Beyond T2 with three-electron density matrices: oxirene (C₂H₂O) with C–O at 2.1 Å, (8e, 8o)

The model geometry is planar C2v, with these bond lengths in Å: C1–C2 1.27; each C–O 1.48; C1–H1, C2–H2 1.08. Angle: H1–C1–C2 162°. From there C1–O and C2–O are set to 2.1 Å, with the other exactly given coordinates fixed. H is the Coulomb Hamiltonian of 8 electrons in the 8 natural orbitals of a ¹A₁ CASSCF/cc-pVDZ solution, with 7 inner orbitals (4 a₁, 1 b₁, 2 b₂) kept full. This finite model is defined by its integrals in double precision, and its lower bounds say nothing about the continuum.

Orbitals (C2v labels; main atomic weights):
1 (a₁): σ(C1–C2); C 2p 61%, C 2s 37%
2 (b₁): π(C1–C2); C 2p 100%
3 (b₂): on O; O 2p 87%, C 2p 11%
4 (a₁): σ(C–O); C 2p 66%, O 2p 31%
5 (a₁): σ*(C–O); O 2p 68%, C 2p 28%
6 (b₂): mixed; C 2p 74%, O 2p 13%
7 (a₂): π*(C1–C2); C 2p 99%
8 (b₂): σ*(C1–C2); C 2s 60%, C 2p 35%

The determinant Φ with occupations |22220000⟩ lies at −151.4746 hartree. E is H's lowest singlet eigenvalue, in millihartree (mEh) from there, and −E will be called the correlation energy. How much of the gap that the two-electron conditions leave do the four three-electron conditions close, and which of them matter?

Energy bounds are rounded outwards (lower ones down, upper ones up). The gaps and percentages that follow come from the printed numbers, except the last sentence's shares, which are rounded to add up to 100%.

⟨H⟩ is linear in the one- and two-electron density matrices (the moments), so its minimum under conditions that every state obeys is a lower bound, here certified in interval arithmetic. The minimizing moments are called the optimum. With annihilators a, occupations n = a†a and their total N, ⟨B†B⟩ ≥ 0 for any linear combination B of monomials aa (D), a†a† (Q) or a†a (G). For aaa (T1) or a†aa (T2), the three-electron terms cancel in ⟨B†B + BB†⟩ ≥ 0. The moments are spin-invariant, and obey the sum rules ⟨X(N − 8)⟩ = ⟨XS_z⟩ = 0 for X = 1 or a†a.

Full CI (480 ¹A₁ functions) gives a state Ψ with the leading weights |22220000⟩ 0.828, |22111100⟩ 0.058, |22202000⟩ 0.021, |20220020⟩ 0.020, |22022000⟩ 0.015, |21210110⟩ 0.011. Ψ proves E ≤ −176.748 and is numerically exact, so a lower bound's gap to that is its own slack. With two-electron moments alone:
conditions | E ≥ | gap | gap over −E | seconds
DQG | −205.3 | 28.552 | 16% | 0.2
DQG+T1 | −188.94 | 12.192 | 6.9% | 0.4
DQG+T1+T2 | −179.57 | 2.822 | 1.6% | 2.9

T1 and T2 each ask only that a sum of two squares be positive. With three-electron moments as further unknowns, each square can be held positive alone: ⟨B†B⟩ ≥ 0 for B of type aaa (D3) and a†a†a† (Q3), which add up to T1, and a†aa (E3) and a†a†a (F3), which add up to T2. The sum rules, now also with X = a†a†aa, tie the 56 electron triples to the 28 pairs. The unknowns grow from 334 to 4,418, and the new conditions are matrices of these sizes, by spatial symmetry.
operators | a₁ | a₂ | b₁ | b₂
D3, Q3, spin 1/2 | 47 | 37 | 37 | 47
D3, Q3, spin 3/2 | 13 | 15 | 15 | 13
E3, F3, spin 1/2 | 144 | 112 | 112 | 144
E3, F3, spin 3/2 | 60 | 52 | 52 | 60

Each line below adds some of them to DQG+T1+T2. An eigenvalue is the least value of a condition's mean square over B with coefficients of norm 1, and the last column has those below −10⁻⁵ of the conditions left out, at the optimum found. That optimum is uncertified. Its three-electron moments do not enter ⟨H⟩ and need not be unique, so one violated inequality can sometimes be mended at no cost, even where the whole condition cannot.
added | E ≥ | gap over −E | share of the DQG+T1+T2 gap closed | seconds | eigenvalues
D3 and Q3 | −179.57 | 1.6% | 0% | 81 | E3 −0.014, F3 −0.017
E3 | −177.693 | 0.53% | 67% | 100 | D3 −0.00022, Q3 −0.0014, F3 −0.0025
F3 | −177.753 | 0.57% | 64% | 100 | D3 −0.0019, Q3 −0.00040, E3 −0.0031
E3 and F3 | −177.093 | 0.20% | 88% | 104 | D3 −0.00017, Q3 −0.00020
all four | −177.042 | 0.17% | 90% | 116 | –

With D3 and Q3, the optimum violates F3, for example on orbitals 3 [on O], 4 [σ(C–O)], 5 [σ*(C–O)] and 6 [mixed]. Take B₁ = a†₅↑a†₆↑a₄↓, B₂ = a†₃↑a†₄↑a₄↓ and B₃ = a†₃↑a†₄↑a₅↓.
rounded mean of | Ψ | optimum
B₁†B₁ = n₄↓(1−n₅↑)(1−n₆↑) = n₄↓ − n₄↓n₅↑ − n₄↓n₆↑ + n₄↓n₅↑n₆↑ | 0.8610 | 0.8539
B₂†B₂ = (1−n₃↑)(1−n₄↑)n₄↓ | 0.0071 | 0.0066
B₃†B₃ = (1−n₃↑)(1−n₄↑)n₅↓ | 0.0059 | 0.0046
B₁†B₂ = n₄↓a†₃↑a†₄↑a₆↑a₅↑ | −0.0688 | −0.0735
B₁†B₃ = a†₄↓a₆↑a₅↑a†₃↑a†₄↑a₅↓ = −a†₃↑a†₄↑a†₄↓a₆↑a₅↓a₅↑ | −0.0328 | −0.0224
B₂†B₃ = (1−n₃↑)(1−n₄↑)a†₄↓a₅↓ | 0.0051 | 0.0050
For B = B₁ + 11B₂ − 6B₃, the last column gives ⟨B†B⟩ = 0.8539 + 121×0.0066 + 36×0.0046 − 22×0.0735 + 12×0.0224 − 132×0.0050 = −0.1901, against 0.1393 in Ψ. T2 lets this pass, because the optimum's ⟨BB†⟩ is about 31, which makes up for it. Imposing this 3×3 block alone gains next to nothing.

With E3, the optimum violates F3, for example on orbitals 3 [on O], 4 [σ(C–O)], 5 [σ*(C–O)] and 6 [mixed]. Take B₁ = a†₅↑a†₆↑a₄↓, B₂ = a†₄↑a†₆↑a₄↓, B₃ = a†₃↑a†₄↑a₄↓ and B₄ = a†₃↑a†₄↑a₅↓.
rounded mean of | Ψ | optimum
B₁†B₁ = n₄↓(1−n₅↑)(1−n₆↑) = n₄↓ − n₄↓n₅↑ − n₄↓n₆↑ + n₄↓n₅↑n₆↑ | 0.860974 | 0.858010
B₂†B₂ = (1−n₄↑)n₄↓(1−n₆↑) | 0.021397 | 0.021447
B₃†B₃ = (1−n₃↑)(1−n₄↑)n₄↓ | 0.007062 | 0.006897
B₄†B₄ = (1−n₃↑)(1−n₄↑)n₅↓ | 0.005920 | 0.006474
B₁†B₂ = −n₄↓(1−n₆↑)a†₄↑a₅↑ | 0.006958 | 0.009318
B₁†B₃ = n₄↓a†₃↑a†₄↑a₆↑a₅↑ | −0.068811 | −0.068925
B₁†B₄ = a†₄↓a₆↑a₅↑a†₃↑a†₄↑a₅↓ = −a†₃↑a†₄↑a†₄↓a₆↑a₅↓a₅↑ | −0.032754 | −0.031595
B₂†B₃ = (1−n₄↑)n₄↓a†₃↑a₆↑ | 0.004652 | 0.004466
B₂†B₄ = −(1−n₄↑)a†₃↑a†₄↓a₆↑a₅↓ | 0.009427 | 0.009767
B₃†B₄ = (1−n₃↑)(1−n₄↑)a†₄↓a₅↓ | 0.005065 | 0.004699
For B = B₁ − 5B₂ + 10B₃ + 5B₄, the last column gives ⟨B†B⟩ = 0.858010 + 25×0.021447 + 100×0.006897 + 25×0.006474 − 10×0.009318 − 20×0.068925 − 10×0.031595 − 100×0.004466 − 50×0.009767 + 100×0.004699 = −0.006945, against 0.046709 in Ψ. T2 lets this pass, because the optimum's ⟨BB†⟩ is about 18, which makes up for it. Imposing this 4×4 block alone gains next to nothing.

With F3, the optimum violates E3, for example on orbitals 5 [σ*(C–O)], 6 [mixed] and 8 [σ*(C1–C2)]. Take B₁ = a†₈↓a₈↑a₆↑ and B₂ = a†₅↓a₈↑a₅↑.
rounded mean of | Ψ | optimum
B₁†B₁ = n₆↑n₈↑(1−n₈↓) = n₆↑n₈↑ − n₆↑n₈↑n₈↓ | 0.00067 | 0.00084
B₂†B₂ = n₅↑(1−n₅↓)n₈↑ | 0.00031 | 0.00001
B₁†B₂ = n₈↑a†₅↓a†₆↑a₈↓a₅↑ | 0.00002 | 0.00022
In the last column the cross term's size exceeds the Cauchy–Schwarz limit √(0.00084×0.00001) = 0.00009. For B = B₁ − 3B₂, ⟨B†B⟩ = 0.00084 + 9×0.00001 − 6×0.00022 = −0.00039, against 0.00334 in Ψ. T2 lets this pass, because the optimum's ⟨BB†⟩ is about 0.32, which makes up for it. Imposing this 2×2 block alone gains next to nothing.

The optima can be compared with Ψ. In this selection, n with no arrow counts both spins, and S is an orbital's spin.
rounded mean of | Ψ | all four | DQG+T1+T2 | DQG
n₁ | 1.982 | 1.982 | 1.982 | 1.978
n₂ | 1.926 | 1.925 | 1.920 | 1.892
n₃ | 1.873 | 1.872 | 1.862 | 1.824
n₄ | 1.847 | 1.847 | 1.839 | 1.825
n₅ | 0.156 | 0.157 | 0.169 | 0.224
n₆ | 0.123 | 0.124 | 0.130 | 0.138
n₇ | 0.074 | 0.075 | 0.079 | 0.095
n₈ | 0.019 | 0.019 | 0.020 | 0.024
a†₇↑a†₇↓a₂↓a₂↑ | −0.152 | −0.152 | −0.153 | −0.156
a†₅↑a†₅↓a₄↓a₄↑ | −0.143 | −0.143 | −0.148 | −0.181
a†₅↑a†₅↓a₃↓a₃↑ | −0.121 | −0.121 | −0.119 | −0.105
S₄·S₅ | −0.034 | −0.034 | −0.034 | −0.046
S₃·S₆ | −0.034 | −0.034 | −0.037 | −0.047

So −177.042 ≤ E ≤ −176.748. The three-electron conditions divide the gap by about 2.822/0.294 = 9.6, for 40 times the run time. What is left is the sum of the certificate's squares in Ψ. In the one found, before rounding, E3 holds 50%, F3 holds 45%, Q3 holds 3% and the others 2%.